Effective mass along ∇x from the ground state's density, in a tetragonal lattice with space group P4̄n2

In the infinite continuum, H = −∇² + (∇²√ρ)/√ρ has ground state √ρ, where

ρ = 1 + 0.15 C₁ + 0.35 C₂ + 0.15 C₃
C₁ = cos x cos z + cos y cos z
C₂ = cos x sin z − cos y sin z
C₃ = sin 2x sin y − sin x sin 2y

The coordinates are the phases of the reciprocal basis vectors, in which ∇² = ∂x² + ∂y² + 0.75∂z². For small k along ∇x the lowest band is φ|k|². Bound φ = m/m*, which is also a mean-field condensate's superfluid fraction at this density.

Bounds are rounded outwards (lower ones down, upper ones up). Percentages come from the printed numbers.

For periodic u, the state √ρ exp(iκ(x + u)) has energy κ²J, where J = ⟨ρ|∇(x + u)|²⟩ is a mean over the cell. The best u is exact to order κ², so φ = min J. Subdividing the cell proves 0.26 ≤ ρ ≤ 1.74, so φ ≥ 0.26. By Cauchy–Schwarz, any conserved current also gives a lower bound. A uniform one gives φ ≥ 1/⟨1/ρ⟩ ≥ 0.89, and straight streamlines (Leggett) the mean of each line's harmonic mean, φ ≥ 0.94. At fixed x, ρ averages to 1, so no u(x) improves on φ ≤ 1.

Any u has a residual r = ∇·ρ∇(x + u), and correcting it would lower J by exactly ⟨r (−∇·ρ∇)⁻¹ r⟩. Replacing ρ there by its extremes puts the minimum between J − R/0.26 and J − R/1.74, where R = ⟨r (−∇²)⁻¹ r⟩. These 26 waves are needed, with −∇²f = tf:

wave | t | mean square
f₁ = sin x sin z | 1.75 | 1/4
f₂ = sin x cos z | 1.75 | 1/4
f₃ = cos 2x sin y | 5 | 1/4
f₄ = cos x sin 2y | 5 | 1/4
f₅ = sin x cos y | 2 | 1/4
f₆ = cos x sin y sin z | 2.75 | 1/8
f₇ = cos x sin y cos z | 2.75 | 1/8
f₈ = sin 2x | 4 | 1/2
f₉ = sin 2y sin z | 4.75 | 1/4
f₁₀ = sin 2y cos z | 4.75 | 1/4
f₁₁ = sin x cos y sin 2z | 5 | 1/8
f₁₂ = sin x cos y cos 2z | 5 | 1/8
f₁₃ = sin 2x sin 2z | 7 | 1/4
f₁₄ = sin 2x cos 2z | 7 | 1/4
f₁₅ = cos 2x sin 2y sin z | 8.75 | 1/8
f₁₆ = cos 2x sin 2y cos z | 8.75 | 1/8
f₁₇ = sin 3x cos y | 10 | 1/4
f₁₈ = sin x cos 3y | 10 | 1/4
f₁₉ = cos 3x sin y sin z | 10.75 | 1/8
f₂₀ = cos 3x sin y cos z | 10.75 | 1/8
f₂₁ = cos x sin 3y sin z | 10.75 | 1/8
f₂₂ = cos x sin 3y cos z | 10.75 | 1/8
f₂₃ = sin 4x | 16 | 1/2
f₂₄ = sin 3x cos 3y | 18 | 1/4
f₂₅ = sin 4x cos 2y | 20 | 1/4
f₂₆ = sin 2x cos 4y | 20 | 1/4

∇x·∇C₁ = −f₂, ∇x·∇C₂ = −f₁ and ∇x·∇C₃ = 2 f₃ − f₄. So u = 0 has r = −0.35 f₁ − 0.15 f₂ + 0.3 f₃ − 0.15 f₄ and R = 0.35²×(1/4)/1.75 + 0.15²×(1/4)/1.75 + 0.3²×(1/4)/5 + 0.15²×(1/4)/5 ≈ 0.02634, giving 0.898 ≤ φ ≤ 0.985, which gains nothing from below. Next vary u in f₁, f₂, f₃ and f₄.

−∇·(C₁∇f₁) = (5/4) f₁₁ + (7/8) f₁₃
−∇·(C₂∇f₁) = −(1/2) f₅ + (1/2) f₈ + (5/4) f₁₂ − (7/8) f₁₄
−∇·(C₃∇f₁) = −(1/8) f₆ − (3/8) f₉ + (11/8) f₁₅ − (15/8) f₁₉
−∇·(C₁∇f₂) = (1/2) f₅ + (1/2) f₈ + (5/4) f₁₂ + (7/8) f₁₄
−∇·(C₂∇f₂) = −(5/4) f₁₁ + (7/8) f₁₃
−∇·(C₃∇f₂) = −(1/8) f₇ − (3/8) f₁₀ + (11/8) f₁₆ − (15/8) f₂₀
−∇·(C₁∇f₃) = (3/2) f₇ + 3 f₁₆ + (7/2) f₂₀
−∇·(C₂∇f₃) = (3/2) f₆ − 3 f₁₅ + (7/2) f₁₉
−∇·(C₃∇f₃) = (1/4) f₅ − (5/4) f₁₇ − (5/4) f₁₈ + 2 f₂₃ + (9/4) f₂₄ − (5/2) f₂₅
−∇·(C₁∇f₄) = (3/2) f₇ + 2 f₁₀ + 3 f₁₆ + (7/2) f₂₂
−∇·(C₂∇f₄) = −(3/2) f₆ + 2 f₉ + 3 f₁₅ − (7/2) f₂₁
−∇·(C₃∇f₄) = (1/4) f₅ − (1/2) f₈ + (5/4) f₁₇ − (5/4) f₁₈ − (9/4) f₂₄ + (5/2) f₂₆

With coefficients c₁, c₂, c₃ and c₄, J = 1 + 0.175 c₁ + 0.075 c₂ − 0.15 c₃ + 0.075 c₄ + 0.4375 c₁² + 0.4375 c₂² + 1.25 c₃² + 1.25 c₄². Near its minimum, u = −0.2 f₁ − 0.09 f₂ + 0.06 f₃ − 0.03 f₄ has J ≈ 0.97367 and
r = 0.0075 f₂ − 0.029375 f₅ − 0.051 f₆ − 0.0084375 f₇ + 0.0395 f₈ + 0.00975 f₉ + 0.0039375 f₁₀ − 0.001875 f₁₁ + 0.104375 f₁₂ + 0.0538125 f₁₃ − 0.0494375 f₁₄ + 0.13575 f₁₅ + 0.0050625 f₁₆ + 0.016875 f₁₇ + 0.005625 f₁₈ − 0.12975 f₁₉ − 0.0568125 f₂₀ − 0.03675 f₂₁ + 0.01575 f₂₂ − 0.018 f₂₃ − 0.030375 f₂₄ + 0.0225 f₂₅ + 0.01125 f₂₆.
Then R ≈ 0.00146 (its largest parts being 19% from f₁₂, 18% from f₁₅ and 13% from f₁₉), so 0.9680 ≤ φ ≤ 0.9729. The best u has the symmetry of ∇x·∇ρ, and all such waves up to a cutoff give:

symmetrized waves in u | J ≤ | φ ≥ | φ ≤ | width/(1 − φ) | time
15 with t ≤ 5 | 0.9730 | 0.9697 | 0.9725 | 10% | 6 ms
33 with t ≤ 9 | 0.9725 | 0.9709 | 0.9722 | 4.6% | 1 ms
76 with t ≤ 16 | 0.97201 | 0.97177 | 0.97197 | 0.71% | 6 ms
168 with t ≤ 26.75 | 0.971934 | 0.971912 | 0.971931 | 0.068% | 3 ms
374 with t ≤ 45.75 | 0.9719263 | 0.9719244 | 0.9719260 | 0.0057% | 22 ms

So 1.0288849 ≤ m*/m ≤ 1.0288867. Second order in ρ − 1 gives 1 − 0.02634, which is provably too high, by about 6.2% of 1 − φ. Along ∇z, φ lies in [0.9672, 0.9673], so that direction is heavier.

Changing the modulation gives:

ρ | second order | certified φ
1 + 0.075 C₁ + 0.175 C₂ + 0.075 C₃ | 0.9934 | [0.9933, 0.9934]
1 + 0.35 C₂ + 0.15 C₃ | 0.9769 | [0.9753, 0.9754]
1 + 0.15 C₁ + 0.15 C₃ | 0.9912 | [0.9910, 0.9911]
1 + 0.15 C₁ + 0.35 C₂ | 0.9793 | [0.9784, 0.9785]